Ground-state phase diagram of the hard-core lattice gas on the chain

The infinite chain has a site at every integer x, and R is the distance between two sites. Each site has an occupation n = 0 or 1, and H = Σ V nᵢnⱼ − Σ μ nᵢ, counting each pair once, with couplings labelled by symmetry class. No two particles may form a pair of class 1.

class | R² | example | pairs per site
1 | 1 | 0 to 1 | 1
2 | 4 | 0 to 2 | 1
4 | 16 | −3 to 1 | 1

Bound the ground-state energy per site, E₀, for all real V₂, V₄ and μ.

With spatial averages θ = ⟨n⟩ and P = ⟨nᵢnⱼ⟩, the energy per site is E = −μθ + V₂P₂ + V₄P₄. An inequality that holds in every state of a small cluster can be averaged over all the cluster's symmetry images. That makes it a linear constraint on these moments in any configuration, periodic or not. Below, a, b, c, … are the values on a cluster's sites, in order, and brackets give the classes of their pairs.

On the pair a at −3, b at 1 [in class 4], L₁ = ⟨b(1−a)⟩ = θ − P₄ ≥ 0.
On the straight row a at −2, b at 0, c at 2 [ab, bc in class 2; ac in 4], the integer N = a−b+c has ⟨N⟩ = θ and ⟨N²⟩ = 3θ − 4P₂ + 2P₄, so N(N−1) ≥ 0 gives L₂ = θ − 2P₂ + P₄ ≥ 0.
On the straight row 0, 1, 2 [ab, bc excluded; ac in 2], (a+b+c−1)(a+b+c−2) ≥ 0 gives L₃ = 1 − 3θ + P₂ ≥ 0.
On the straight row a at −1, b at 0, c at 1, d at 2, e at 3 [ab, bc, cd, de excluded; ac, bd, ce in 2; ae in 4], ⟨(1−b)(1−c)(1−d)(1−e) + a(1−d)(1−e) + e(1−a)(1−b) + (1−a)(1−b)(1−c)(1−d)⟩ = 2 − 6θ + 4P₂ − 2P₄, so L₄ = 1 − 3θ + 2P₂ − P₄ ≥ 0.

These, with the obvious P₂ ≥ 0 and P₄ ≥ 0, enclose a polytope with 5 vertices. As E is linear, its least value at a vertex bounds E₀ from below.

vertex | k with Lₖ = 0 | θ | P₂ | P₄ | E
I | 1, 2 | 0 | 0 | 0 | 0
II | 1, 2, 3, 4 | 1/2 | 1/2 | 1/2 | (V₂ + V₄ − μ)/2
III | 3, 4 | 1/3 | 0 | 0 | −μ/3
IV | 1, 4 | 1/4 | 0 | 1/4 | (V₄ − μ)/4
V | 2, 3 | 2/5 | 1/5 | 0 | (V₂ − 2μ)/5

Periodic structures realize these:
I: the empty lattice.
II: particles only where x ≡ 0 mod 2 (2-site cell).
III: particles only where x ≡ 0 mod 3 (3-site cell).
IV: particles only where x ≡ 0 mod 4 (4-site cell).
V: particles only where x ≡ 0, 2 mod 5 (5-site cell).

As all 5 are realized, the bound is always exact. A realized vertex is a ground state wherever no adjacent vertex (in brackets) is lower:
I: V₂ + V₄ ≥ μ (II), μ ≤ 0 (III), V₄ ≥ μ (IV), V₂ ≥ 2μ (V).
II: μ ≥ V₂ + V₄ (I), μ ≥ 3V₂ + 3V₄ (III), μ ≥ 2V₂ + V₄ (IV), μ ≥ 3V₂ + 5V₄ (V).
III: μ ≥ 0 (I), 3V₂ + 3V₄ ≥ μ (II), 3V₄ + μ ≥ 0 (IV), 3V₂ ≥ μ (V).
IV: μ ≥ V₄ (I), 2V₂ + V₄ ≥ μ (II), 3V₄ + μ ≤ 0 (III).
V: 2μ ≥ V₂ (I), 3V₂ + 5V₄ ≥ μ (II), μ ≥ 3V₂ (III).

The last table starts from the box in which each moment has its own range, and admits the Lₖ by cluster size. It counts the region's vertices and those that a structure realizes. The searches whose results were kept took 0.02 s, with candidate clusters and inequalities already listed.

inequalities | vertices | realized | relative volume
none | 8 | 1 | 80.0
up to 2 sites | 6 | 1 | 40.0
up to 3 sites | 5 | 4 | 1.19
up to 5 sites | 5 | 5 | 1.00